The Ising ferromagnet in a field on a three-dimensional net with coordination 3, 4 and 5, from its Lee–Yang zeros

The infinite net has sites A to E in each cell (r₁,r₂,r₃). The bonds are A–B(−1,0,0), A–C, A–E(0,−1,0), B–B(0,0,1), B–C, B–D, C–E, D–D(0,0,1), D–E and their translates, where a bare letter means cell 0. Relative to all spins up, each bond of unlike spins has weight u = e^(−2βJ) = 3/5, and each down spin z = e^(−2βh) = 1/2. Bound p = lim (ln Z)/N per site.

Bounds, including that on the zeros' angle, are rounded outwards (lower ones down, upper ones up). Gaps come from the printed numbers.

By Lee and Yang all zeros lie at z = e^(iθ), so p is the mean of g(x) = ½ ln(1/4 + (1/2)x) over x = 2 − 2cos θ in [0, 4], and g's derivatives alternate in sign. The cluster expansion p = Σ bₖzᵏ gives cₖ = ⟨cos kθ⟩ = −k bₖ, and then ⟨x⟩ = 2 − 2c₁, ⟨x²⟩ = 6 − 8c₁ + 2c₂, and so on.

A cell has three sites of coordination 3, one site of coordination 4 and one site of coordination 5, nine bonds, no triangles and two four-rings. Expanding the density of down spins on Weitz's tree of self-avoiding walks gives, per cell of five sites:
5b₁ = 3u³ + u⁴ + u⁵, so c₁ ≈ −0.1711
5b₂ = 3u⁴ + u⁵ − (3/2)u⁶ − (5/2)u⁸ − u⁹ − (3/2)u¹⁰, so c₂ ≈ −0.1342
5b₃ = 3u⁵ + 2u⁶ − 5u⁷ − u⁸ − u⁹ − 5u¹⁰ − 4u¹¹ + (4/3)u¹² + 5u¹³ + 3u¹⁴ + (10/3)u¹⁵, so c₃ ≈ −0.07701
5b₄ = 3u⁶ + 4u⁷ − (15/2)u⁸ − 5u⁹ + (13/2)u¹⁰ − 10u¹¹ − (99/4)u¹² + 34u¹⁴ + 24u¹⁵ + (47/4)u¹⁶ − 3u¹⁷ − (31/2)u¹⁸ − 10u¹⁹ − (35/4)u²⁰, so c₄ ≈ −0.05037
5b₅ = 3u⁷ + 7u⁸ − 6u⁹ − 12u¹⁰ + 20u¹¹ − 19u¹² − 114u¹³ − 22u¹⁴ + (808/5)u¹⁵ + 149u¹⁶ + 59u¹⁷ − 61u¹⁸ − 154u¹⁹ − (459/5)u²⁰ − 48u²¹ + 15u²² + 54u²³ + 35u²⁴ + (126/5)u²⁵, so c₅ ≈ −0.04247
The next cₖ are about −0.0395, −0.0319, −0.0208, −0.00837, 0.00260, 0.0106, 0.0154.

For k = 0, 1, …, the moments mₖ = ⟨xᵏ⟩ begin 1, 36596/15625, then about 7.10023, 23.6761, 82.7777, 297.657. The means of (4 − x)xᵏ begin 25904/15625, then about 2.26835, 4.72482, 11.9266, 33.4540. These means, and the rules and series below, use the unrounded cₖ.

A Gauss, Radau or Lobatto rule replaces the spectrum by a few weighted nodes with the same moments up to order K, fixing none, one or both ends of x's range as nodes. The others are the roots of a polynomial that is orthogonal under the weight which vanishes at those ends. The rule integrates a Hermite interpolant of g, whose remainder has one sign, so rules with a node at 0 give lower bounds and the others upper bounds.
K = 1: Lobatto gives 0.4145 g(0) + 0.5855 g(4) ≈ −0.287 + 0.237, so p ≥ −0.050.
   Gauss gives g(2.342), so p ≤ 0.176.
K = 2: Radau gives 0.2274 g(0) + 0.7726 g(3.032) ≈ −0.158 + 0.220, so p ≥ 0.062.
   Radau gives 0.62994 g(1.3682) + 0.3701 g(4) ≈ −0.021 + 0.150, so p ≤ 0.129.
K = 3: Lobatto gives 0.1422 g(0) + 0.5681 g(2.083) + 0.2897 g(4) ≈ −0.099 + 0.073 + 0.117, so p ≥ 0.091.
   Gauss, from the roots of x² − 4.3642x + 3.1213, gives 0.4375 g(0.9014) + 0.5625 g(3.463) ≈ −0.0778 + 0.1923, so p ≤ 0.115.
K = 4: Radau, from the roots of x² − 5.1139x + 5.3940, gives 0.095812 g(0) + 0.43798 g(1.4874) + 0.46621 g(3.6265) ≈ −0.0664 − 0.0014 + 0.1688, so p ≥ 0.1010.
   Radau, from the roots of x² − 3.3691x + 1.7598, gives 0.32248 g(0.64633) + 0.4513 g(2.723) + 0.2262 g(4) ≈ −0.0897 + 0.1077 + 0.0917, so p ≤ 0.1097.

Gaps are relative to the last row's midpoint, p ≈ 0.107, and some odd K are skipped.
K | p ≥ | p ≤ | gap/p
5 | 0.1044 | 0.1079 | 3.3%
6 | 0.1057 | 0.1072 | 1.4%
7 | 0.10633 | 0.10691 | 0.54%
8 | 0.10655 | 0.10680 | 0.23%
10 | 0.106689 | 0.106732 | 0.040%
12 | 0.1067129 | 0.1067210 | 0.0076%
These rules and 12 exact moments took 10 s. Up to K = 1 the lower rules don't beat the trivial p ≥ 0. The cluster expansion begins with about 0.08554 + 0.01677 + 0.003209 + 0.0007870 ≈ 0.1063. Over a range of z, K = 8 gives:
z | p ≥ | p ≤
1/10 | 0.017805 | 0.017806
1/4 | 0.047421 | 0.047422
1/2 | 0.10655 | 0.10680
3/4 | 0.1798 | 0.1861
9/10 | 0.222 | 0.249

The magnetization is M = ⟨(3/4)/(1/4 + (1/2)x)⟩. That function's derivatives have the opposite signs, so the K = 12 rules swap sides and give 0.73168 ≤ M ≤ 0.73188. The lowest node of the upper rule for p, x = 0.198, proves that zeros come within 0.449 radians of z = 1.